Can H₆⁵⁺ as a piece of the body-centred cubic lattice hold together at any size?

Nuclei 1–6, each of charge 1, are fixed at (0,0,0), (0,2,2), (1,1,1), (1,1,3), (2,2,2) and (3,3,3), in units of a/√3. An electron in ℝ³, at distances r₁, …, r₆ from them, has H = −½Δ − 1/r₁ − … − 1/r₆ in atomic units. Does its ground energy E(a), plus the nuclear repulsion, ever fall below hydrogen's −0.5? If the charges are multiplied by t, below which t* does some size fall under the scaled atom's −0.5t²?

Bounds are rounded outwards (lower ones down, upper ones up), with coefficients of −1/a² rounded up and sizes after "up to" rounded down. The gap comes from the printed bounds.

The point group C₂ makes the sites within {1,6}, {2,4} and {3,5} equivalent. The repulsion is u/a with u = 6/1 + 2/1.15 + 2/1.63 + 2/1.91 + 2/2 + 1/3, which with exact distances is between 11.3 and 11.4. So H₆⁵⁺ can be bound only where B = a(−0.5 − E) exceeds u.

Large a. For any vector field F, ‖∇ψ + Fψ‖² ≥ 0 shows that E is above the least value of W = potential + ½div F − ½F². Take F radial, of size Z(1 − r²/(0.5a)²), within 0.5a of each nucleus Z, and zero elsewhere. There the other charges Z′, at distances xa, attract by at most Φ/a + Gr/a², with Φ = Σ Z′/x and G = Σ Z′/(x(x − 0.5)). So W ≥ −Z²/2 − Φ/a − Gr/a² + (Z²r²/2 − 2Zr)/(0.5a)². Minimizing over r leaves −Z²/2 − Φ/a − (2 + 0.25G/Z)²/(0.5a²). Outside, W is harmonic, and it jumps up on leaving a sphere, so it is no lower. With exact distances and Φ and G rounded up, E is above the least of these:
site 1: Φ = 1/1 + 1/1.63 + 1/1.91 + 1/2 + 1/3 ≈ 2.97 and G = 1/(1×0.5) + 1/(1.63×1.13) + 1/(1.91×1.41) + 1/(2×1.5) + 1/(3×2.5) ≈ 3.38, giving −0.5 − 2.97/a − 16.2/a²;
site 2: Φ = 2/1 + 1/1.15 + 1/1.63 + 1/1.91 ≈ 4.01 and G = 2/(1×0.5) + 1/(1.15×0.655) + 1/(1.63×1.13) + 1/(1.91×1.41) ≈ 6.24, giving −0.5 − 4.01/a − 25.4/a²;
site 3: Φ = 3/1 + 1/1.15 + 1/2 ≈ 4.37 and G = 3/(1×0.5) + 1/(1.15×0.655) + 1/(2×1.5) ≈ 7.66, giving −0.5 − 4.37/a − 30.7/a².

Small a. E rises with a (Lieb–Simon) from the united atom's −18, so B ≤ u up to a = 11.3/17.5 ≥ 0.64. Birman–Schwinger floors carry that on. They keep 3 shells of Sturmians a site, and overstate the attraction by giving all later shells the next one's strength, 1/4:
E(0.64) ≥ −6.62 covers a ≤ 11.3/6.12, so up to 1.8.
E(1.8) ≥ −3.36 covers a ≤ 11.3/2.86, so up to 3.9.
E(3.9) ≥ −2.55 covers a ≤ 11.3/2.05, so up to 5.5.
From 5.5 on, the large-a formula gives B ≤ 10.0 ≤ 11.3. So no size of this H₆⁵⁺ is bound. With 1 and 2 shells the steps only get to 1.9 and 3.6. It takes 3 steps with 3 shells (60 ms) and 3 steps with 4 shells (0.1 s).

Charges times t, at size a/t, have t² times the energy and t³ times the repulsion, so t* = sup B/u. (Below it the cluster beats one atom and bare nuclei, though it may still break up in other ways.) The floors below use 9 shells, or where starred Neumann bracketing with a sphere around each nucleus. Between rows E rises, and a²E lies above its chord, being a minimum of functions linear in a. That gives a ceiling on B throughout the stretch from the row before. The last column, from Gaussians, is uncertified.
a | E ≥ | B ≤ | B ≤, throughout | B ≈
0.5 | −7.642 | 3.58 | 3.83 | 3.57
1 | −4.883 | 4.39 | 4.39 | 4.38
1.5 | −3.640 | 4.71 | 4.71 | 4.70
2 | −2.924 | 4.85 | 4.85 | 4.84
2.5 | −2.457 | 4.90 | 4.90 | 4.87
3 | −2.129 | 4.89 | 4.91 | 4.86
4 | −1.705 | 4.82 | 4.90 | 4.75
5 | −1.458 | 4.79 | 4.84 | 4.61
6 | −1.316 | 4.90 | 4.90 | 4.50
8 | −1.185 | 5.48 | 5.48 | 4.40
10 | −1.139 | 6.39 | 6.39 | 4.38
12 | −1.057* | 6.69 | 6.69 | 4.37
15 | −0.9163* | 6.25 | 6.69 | 4.37
Beyond 15, the large-a formula gives B ≤ 6.42. At a = 2.5 a Sturmian trial function has E ≤ −2.437, so B reaches 4.84. The ceiling 6.69 comes from 12 ≤ a ≤ 15, where B is really about 4.37, so most of the slack there is in the floors. So 4.84/11.4 ≤ t* ≤ 6.69/11.3, or t* is in [0.424, 0.593], a gap of 40% of the lower end.